Lowest level of a pentomino with free, attractive and repulsive walls

· A B C
D E · ·

In the union of these 5 unit squares, a particle has the energy ∫|∇ψ|² + ∮αψ², so that ∂ψ/∂n + αψ = 0 on the boundary. Here α = 0.5 along the left of A; α = −1.5 along the bottom of DE and the top of ABC; and α = 0 (free, or Neumann) on every other wall. Bound the lowest eigenvalue λ, in the continuum, and decide its sign. Also bound s = ∫ψ² over the walls with α = −1.5, for the normalized ground state.

Bounds are rounded outwards (lower ones down, upper ones up). Gaps and the bounds on s come from the printed numbers.

A constant ψ gives λ ≤ (0.5×1 − 1.5×5)/5 = −7/5. Along a straight run of squares, the energy per unit probability is at least the lowest level of an interval with the same length and end coefficients.

direction | runs | length | α at the ends | level ≥
along x | ABC | 3 | 0, 0.5 | 0.1085
along x | DE | 2 | 0, 0 | 0
along y | AE | 2 | −1.5, −1.5 | −2.6303
along y | B, C, D | 1 | −1.5, 0 | −2.6303

No square's two runs are cheaper than D's, so slicing gives λ ≥ −2.6303.

From above, try a piecewise bilinear ψ with these corner values:

 · 10 15 17 17
 7  6  6  6  6
19 19 19  ·  ·

Summed over A to E, ∫|∇ψ|² = (316 + 610 + 726 + 940 + 1014)/6 = 601 and ∫ψ² = (3232 + 4660 + 5124 + 6322 + 6132)/36 = 1415/2. The integral of ψ² is 4277/3 where α = −1.5 and 196/3 where α = 0.5. So λ ≤ −9029/4245 ≤ −2.126.

Hersch's method gives each shared edge its own number p, and adds p∫ψ² over that edge to the energy on one side and −p∫ψ² on the other, which changes nothing in total. Each square then separates into intervals with these Robin coefficients at their ends (α at walls), and λ is at least the lowest square's level. The table gives each interval's two coefficients and its ground state, with rounded constants and coordinates measured within the square, and adds up the exact levels, each rounded down.

square | x ends: ground state | y ends: ground state | level ≥
A | (0.5, −0.146): cos(0.501x − 0.78) | (−0.388, −1.5): cosh(1.68y − 0.24) | 0.2508 − 2.8145 = −2.5637
B | (0.146, −0.068): cos(0.258x − 0.52) | (0, −1.5): cosh(1.62y) | 0.0663 − 2.6303 = −2.5640
C | (0.068, 0): cos(0.258(1−x)) | (0, −1.5): cosh(1.62y) | 0.0664 − 2.6303 = −2.5639
D | (0, 0.068): cos(0.258x) | (−1.5, 0): cosh(1.62(1−y)) | 0.0664 − 2.6303 = −2.5639
E | (−0.068, 0): cosh(0.264(1−x)) | (−1.5, 0.388): cosh(1.58(1−y) + 0.25) | −0.0696 − 2.4940 = −2.5636

Hence λ ≥ −2.5640, set by B. Subdividing tightens this. Each row below uses the optimal p on its grid for the lower bound, and Rayleigh–Ritz with piecewise biquadratic functions for the upper one. The best trial state's kinetic energy is 1.60. Graded parts grow as 1:3:5:… from both ends.

parts per side | numbers p | functions | lower | upper | gap/kinetic energy | time
1 | 4 | 33 | −2.5638 | −2.5504 | 0.84% | 7 ms
2 equal | 28 | 105 | −2.5622 | −2.5599 | 0.14% | 10 ms
4 graded | 136 | 369 | −2.56140 | −2.56081 | 0.037% | 20 ms
8 graded | 592 | 1377 | −2.56113 | −2.56100 | 0.0081% | 60 ms
16 graded | 2464 | 5313 | −2.561054 | −2.561024 | 0.0019% | 0.2 s

The attraction pulls λ below zero, which the constant trial state is the first to prove.

If α = −1.5 is changed to β, the old ground state shows that the new level is at most −2.561024 + (β + 1.5)s.

β | lower | upper | hence
−2.25 | −5.2126 | −5.2124 | s ≤ 3.54
−1.65 | −3.0026 | −3.0024 | s ≤ 2.95
−1.35 | −2.1601 | −2.1599 | s ≥ 2.67
−0.75 | −0.90719 | −0.90713 | s ≥ 2.20

The best biquadratic trial state has s = 2.81, with 52.9% along the top of ABC and 47.1% along the bottom of DE.